Moment hierarchy for the spin-1/2 Heisenberg model on the line graph of the prismatic pentagonal lattice, J = (1, 1, 1, 1, 1)

Spins 1/2 sit on the infinite line graph of the prismatic pentagonal lattice (a site on each of its bonds, with two sites joined if those bonds meet). Its 2D cell has five sites (A, B1, B2, C1, C2), and C1(−1,1) is C1 shifted by (−1,1) cells. Each cell's twelve bonds form five symmetry classes:
class 1, J₁ = 1: B1–C1(−1,1), B1–C2(0,1), B2–C1, B2–C2 (making chains)
class 2, J₂ = 1: C1–C2, C1–C2(1,0) (making chains)
class 3, J₃ = 1: A–B1, A–B1(−1,0), A–B2, A–B2(−1,0) (making one-dimensional strands)
class 4, J₄ = 1: B1–B2 (making dimers)
class 5, J₅ = 1: A–A(1,0) (making chains)
H = Σ J Sᵢ·Sⱼ counts each bond once, with ħ = 1. Bound the ground-state energy per site, e.

Bounds and proved ranges are rounded outwards (lower ends down, upper ends up), and a tiny safety margin can shift even round values. Gaps and percentages come from the printed numbers.

Let c₁, c₂, c₃, c₄, c₅ be the means of ⟨S·S⟩ over each class. Then e = 0.8 c₁ + 0.4 c₂ + 0.8 c₃ + 0.2 c₄ + 0.2 c₅. Adding angular momenta shows 2c₁ + c₂ ≥ −3/4 on a triangle (B2, C1, C2), 2c₃ + c₅ ≥ −3/4 on a triangle (A, B2, A(1,0)) and 2c₃ + c₄ ≥ −3/4 on a triangle (A, B1, B2). Multiplying by 0.4, 0.2 and 0.2 and summing gives e ≥ −0.6000.

Any state bounds e from above. These repeat a unit along the given cell vectors, perhaps with commuting or disjoint gates on top, so that interval arithmetic can evaluate them on the infinite lattice.
optimized unit | repeated by | e ≤
five unentangled spins | (1,0) (0,1) | −0.25 + 10⁻⁶
five spins with 12 commuting gates exp(−iθSᶻSᶻ), one a bond, in local axes | (1,0) (0,1) | −0.3996
one 15-site cluster | (2,−1) (1,1) | −0.4150
one 15-site cluster joined by two 4-site and one 3-site gate | (2,−1) (1,1) | −0.4361

The matrix ⟨P†Q⟩ over any list of operators is positive semidefinite in every state. A ground state averaged over symmetries keeps its energy, so entries can be equated under translations and 4 point operations, and many vanish or coincide by spin symmetries and time reversal. Optimizing over the remaining entries, or moments, is a semidefinite program, whose dual certificate is verified in interval arithmetic. Lists are centred on A, B1 and C1, with 1 included, and reach is the sum of an operator's sites' distances from the centre, in bonds. For example, with A, B1, A(1,0) as sites 0 to 2, the matrix's real part, summed over components, includes
P \ Q | S₀ | S₁ | S₂ | iS₀×S₁ | iS₀×S₂
S₀ | 3/4 | c₃ | c₅ | −c₃ | −c₅
S₁ | c₃ | 3/4 | c₃ | c₃ | 0
S₂ | c₅ | c₃ | 3/4 | 0 | c₅
iS₀×S₁ | −c₃ | c₃ | 0 | 3/8 − (1/2)c₃ | (1/2)c₃
iS₀×S₂ | −c₅ | 0 | c₅ | (1/2)c₃ | 3/8 − (1/2)c₅

rung | operators added (how many at each centre) | moments | e ≥ | relative gap to −0.4361 | uncertified c₁, c₂, c₃, c₄, c₅ | seconds
1 | Sᵢ to reach 1 (7+6+5) | 15 | −0.7501 | 72% | −0.38, −0.37, −0.25, −0.25, −0.25 | <0.1
2 | Sᵢ to reach 3 (41+37+31) | 118 | −0.7501 | 72% | −0.38, −0.38, −0.25, −0.24, −0.24 | <0.1
3 | Sᵢ·Sⱼ on bonds to reach 4 (38+32+26) | 292 | −0.5651 | 30% | −0.11, −0.53, −0.02, −0.71, −0.54 | 0.1
4 | Sᵢ×Sⱼ on bonds to reach 3 (26+21+16) | 495 | −0.5402 | 24% | −0.20, −0.35, −0.17, −0.33, −0.18 | 0.2
5 | rank-2 SᵢSⱼ on bonds to reach 3 (26+21+16) | 495 | −0.5402 | 24% | −0.20, −0.35, −0.17, −0.33, −0.18 | 0.2
6 | products of spins two steps apart to reach 2 (69+54+42) | 1044 | −0.5249 | 20% | −0.21, −0.31, −0.20, −0.23, −0.15 | 0.7
7 | three-spin products to reach 2 (60+40+24) | 1360 | −0.5079 | 16% | −0.18, −0.33, −0.15, −0.33, −0.23 | 2
8 | Sᵢ·Sⱼ on bonds to reach 7 (118+110+92); products of spins two steps apart to reach 3 (165+126+84); three-spin products to reach 3 (124+92+64) | 4306 | −0.4918 | 13% | −0.20, −0.29, −0.16, −0.26, −0.20 | 35
Rank 2 is the symmetric traceless part of the tensor product, and pairs two steps apart get all three products. Three-spin products live on connected triples, as Sᵢ(Sⱼ·Sₖ) and Sᵢ·(Sⱼ×Sₖ). The levels of a two-arm star require 2c₅ ≥ −1, but rung 3 has −1.08. Rung 4 has −0.36.

Starting from rung 7's −0.5079, each group of operators is either dropped or extended by one shell, and the extensions' gains were used to choose rung 8:
operators | e ≥ if dropped | next reach (how many) | moments | e ≥ if extended
Sᵢ | −0.5134 | 4 (73+68+57) | 2258 | −0.5077
Sᵢ·Sⱼ on bonds | −0.5085 | 5 (64+56+48) | 1748 | −0.5030
Sᵢ×Sⱼ on bonds | −0.5138 | 4 (38+32+26) | 1726 | −0.5077
rank-2 SᵢSⱼ on bonds | −0.5079 | 4 (38+32+26) | 1726 | −0.5079
products of spins two steps apart | −0.5103 | 3 (165+126+84) | 2485 | −0.5053
three-spin products | −0.5249 | 3 (124+92+64) | 1800 | −0.4940
Dropping three-spin products costs most, 0.017 or 24% of that rung's gap. Of the extensions that were run, that of three-spin products gains most, 0.0139 or 19% of that rung's gap. Adding Sᵢ·Sⱼ on bonds gained 0.185 at first, but only 0.0006 of that is lost by dropping them now.

Rung 8 raises the −0.6000 worked out above to −0.4918, with a separate certificate that isn't printed. So −0.4918 ≤ e ≤ −0.4361, which is 0.1861 to 0.2418 below the unentangled state's −0.25. Diagonalizing 20 sites with periods (3,−1) (1,1) gives an uncertified −0.4728. Minimizing and maximizing a mean under rung 7 and e ≤ −0.4361 bounds it too.
symmetry-averaged mean | rung 8, uncertified | best trial state | proved range
c₁ | −0.198 | −0.149 | −0.448 to −0.006
c₂ | −0.287 | −0.289 | −0.468 to 0.220
c₃ | −0.159 | −0.145 | not run
c₄ | −0.263 | −0.258 | not run
c₅ | −0.195 | −0.171 | ≥ −0.468
S·S on A–C2 (2 steps) | 0.026 | not run | −0.245 to 0.217
S·S on A–C1 (2 steps) | 0.046 | not run | −0.273 to 0.243
S·S on A–B1(0,−1) (3 steps) | −0.038 | not run | ≥ −0.538
S·S on A–C1(0,1) (3 steps) | −0.037 | not run | not run
S·S on A–A(0,1) (4 steps) | 0.011 | not run | not run

At other values of J₃, rung 7 and a state with commuting gates, its repeating unit and angles chosen afresh for each row, give these bounds, beside some of the rung's uncertified means:
J₃ | e ≥ | e ≤ | relative gap | c₃ | S·S on A–C2
0.25 | −0.4806 | −0.4002 | 20% | −0.01 | 0.01
0.5 | −0.4842 | −0.4002 | 21% | −0.03 | 0.01
0.75 | −0.4915 | −0.4003 | 23% | −0.05 | 0.02
1.25 | −0.5607 | −0.4645 | 21% | −0.32 | 0.05
1.5 | −0.6269 | −0.5305 | 18% | −0.34 | 0.06
2 | −0.7662 | −0.6645 | 15% | −0.35 | 0.07